Effective mass along ∇x from the ground state's density, in a hexagonal lattice with plane group p6mm

In the infinite continuum, H = −∇² + (∇²√ρ)/√ρ has ground state √ρ, where

ρ = 1 + 0.15 C₁ + 0.35 C₂ − 0.1 C₃
C₁ = cos x + cos y + cos(x − y)
C₂ = cos(2x − y) + cos(x − 2y) + cos(x + y)
C₃ = cos 3x + cos 3y + cos(3x − 3y)

The coordinates are the phases of the reciprocal basis vectors, in which ∇² = ∂x² + ∂x∂y + ∂y². For small k along ∇x the lowest band is φ|k|². Bound φ = m/m*, which is also a mean-field condensate's superfluid fraction at this density.

Bounds are rounded outwards (lower ones down, upper ones up). Percentages come from the printed numbers.

For periodic u, the state √ρ exp(iκ(x + u)) has energy κ²J, where J = ⟨ρ|∇(x + u)|²⟩ is a mean over the cell. The best u is exact to order κ², so φ = min J. Subdividing the cell proves 0.16 ≤ ρ ≤ 2.21, so φ ≥ 0.16. By Cauchy–Schwarz, any conserved current also gives a lower bound. A uniform one gives φ ≥ 1/⟨1/ρ⟩ ≥ 0.72. At fixed x, ρ averages to 1 + 0.15 cos x − 0.1 cos 3x, so the best u(x) gives the harmonic mean of that, φ ≤ 0.99.

Any u has a residual r = ∇·ρ∇(x + u), and correcting it would lower J by exactly ⟨r (−∇·ρ∇)⁻¹ r⟩. Replacing ρ there by its extremes puts the minimum between J − R/0.16 and J − R/2.21, where R = ⟨r (−∇²)⁻¹ r⟩. These 20 waves are needed, with −∇²f = tf:

wave | t | mean square
f₁ = sin x | 1 | 1/2
f₂ = sin y + sin(x − y) | 1 | 1
f₃ = sin(2x − y) + sin(x + y) | 3 | 1
f₄ = sin 3x | 9 | 1/2
f₅ = sin 3y + sin(3x − 3y) | 9 | 1
f₆ = sin 2x | 4 | 1/2
f₇ = sin 2y + sin(2x − 2y) | 4 | 1
f₈ = sin(3x − y) + sin(2x + y) | 7 | 1
f₉ = sin(3x − 2y) + sin(x + 2y) | 7 | 1
f₁₀ = sin(2x − 3y) − sin(x − 3y) | 7 | 1
f₁₁ = sin(4x − 2y) + sin(2x + 2y) | 12 | 1
f₁₂ = sin(4x − y) + sin(3x + y) | 13 | 1
f₁₃ = sin(4x − 3y) + sin(x + 3y) | 13 | 1
f₁₄ = sin(3x − 4y) − sin(x − 4y) | 13 | 1
f₁₅ = sin 4x | 16 | 1/2
f₁₆ = sin 4y + sin(4x − 4y) | 16 | 1
f₁₇ = sin(5x − y) + sin(4x + y) | 21 | 1
f₁₈ = sin(5x − 4y) + sin(x + 4y) | 21 | 1
f₁₉ = sin(6x − 3y) + sin(3x + 3y) | 27 | 1
f₂₀ = sin 6x | 36 | 1/2

∇x·∇C₁ = −f₁ − 0.5 f₂, ∇x·∇C₂ = −1.5 f₃ and ∇x·∇C₃ = −3 f₄ − 1.5 f₅. So u = 0 has r = −0.15 f₁ − 0.075 f₂ − 0.525 f₃ + 0.3 f₄ + 0.15 f₅ and R = 0.15²×(1/2)/1 + 0.075²×1/1 + 0.525²×1/3 + 0.3²×(1/2)/9 + 0.15²×1/9 ≈ 0.1163, giving 0.27 ≤ φ ≤ 0.95, which gains nothing from below. Next vary u in f₁, f₂, f₃ and f₄.

−∇·(C₁∇f₁) = (1/4) f₂ + (3/4) f₃ + f₆
−∇·(C₂∇f₁) = (1/4) f₂ + (1/2) f₇ + (5/4) f₈
−∇·(C₃∇f₁) = f₆ + (1/4) f₁₀ + (5/4) f₁₃ + 2 f₁₅
−∇·(C₁∇f₂) = (1/2) f₁ − (1/4) f₂ + (3/4) f₃ + f₇
−∇·(C₂∇f₂) = (1/2) f₁ − (1/4) f₂ + f₆ − (1/2) f₇ + (5/4) f₉ + (5/4) f₁₀
−∇·(C₃∇f₂) = f₇ + (1/4) f₈ − (1/4) f₉ + (5/4) f₁₂ − (5/4) f₁₄ + 2 f₁₆
−∇·(C₁∇f₃) = (3/2) f₁ + (3/4) f₂ + 3 f₆ + (3/2) f₇ + (9/4) f₈ + (9/4) f₉
−∇·(C₂∇f₃) = (3/4) f₃ + (9/2) f₄ + (9/4) f₅ + 3 f₁₁
−∇·(C₃∇f₃) = (3/4) f₃ + (3/2) f₁₁ + (15/4) f₁₇ + (15/4) f₁₈
−∇·(C₁∇f₄) = 3 f₆ + (15/4) f₈ + (21/4) f₁₂ + 6 f₁₅
−∇·(C₂∇f₄) = (9/4) f₃ + (9/2) f₁₁ + (27/4) f₁₇
−∇·(C₃∇f₄) = (9/4) f₅ + (27/4) f₁₉ + 9 f₂₀

With coefficients c₁, c₂, c₃ and c₄, J = 1 + 0.15 c₁ + 0.15 c₂ + 1.05 c₃ − 0.3 c₄ + 0.5 c₁² + 0.25 c₁c₂ + 0.225 c₁c₃ + 0.875 c₂² + 0.225 c₂c₃ + 3.1875 c₃² + 1.575 c₃c₄ + 4.5 c₄². Near its minimum, u = −0.1 f₁ − 0.05 f₂ − 0.18 f₃ + 0.06 f₄ has J ≈ 0.8875 and
r = 0.003 f₁ + 0.0015 f₂ + 0.018375 f₃ + 0.0435 f₄ + 0.30525 f₅ + 0.0765 f₆ + 0.05175 f₇ + 0.0695 f₈ + 0.083875 f₉ + 0.019375 f₁₀ + 0.0675 f₁₁ − 0.0535 f₁₂ − 0.0125 f₁₃ + 0.00625 f₁₄ − 0.074 f₁₅ − 0.01 f₁₆ − 0.20925 f₁₇ − 0.0675 f₁₈ + 0.0405 f₁₉ + 0.054 f₂₀.
Then R ≈ 0.0169 (its largest parts being 61% from f₅, 12% from f₁₇ and 5.9% from f₉), so 0.781 ≤ φ ≤ 0.880. The best u has the symmetry of ∇x·∇ρ, and all such waves up to a cutoff give:

symmetrized waves in u | J ≤ | φ ≥ | φ ≤ | width/(1 − φ) | time
10 with t ≤ 9 | 0.876 | 0.840 | 0.873 | 25% | 0.7 ms
22 with t ≤ 21 | 0.8704 | 0.8599 | 0.8697 | 7.4% | 10 ms
51 with t ≤ 52 | 0.8683 | 0.8671 | 0.8682 | 0.83% | 1 ms
115 with t ≤ 124 | 0.867964 | 0.867927 | 0.867961 | 0.026% | 11 ms
254 with t ≤ 273 | 0.86795220 | 0.86795157 | 0.86795215 | 0.00044% | 8 ms

So 1.15213724 ≤ m*/m ≤ 1.15213802. Second order in ρ − 1 gives 1 − 0.1163, which is provably too high, by about 12% of 1 − φ.

Changing the modulation gives:

ρ | second order | certified φ
1 + 0.075 C₁ + 0.175 C₂ − 0.05 C₃ | 0.971 | [0.970, 0.971]
1 + 0.35 C₂ − 0.1 C₃ | 0.901 | [0.878, 0.879]
1 + 0.15 C₁ − 0.1 C₃ | 0.976 | [0.975, 0.976]
1 + 0.15 C₁ + 0.35 C₂ | 0.891 | [0.896, 0.897]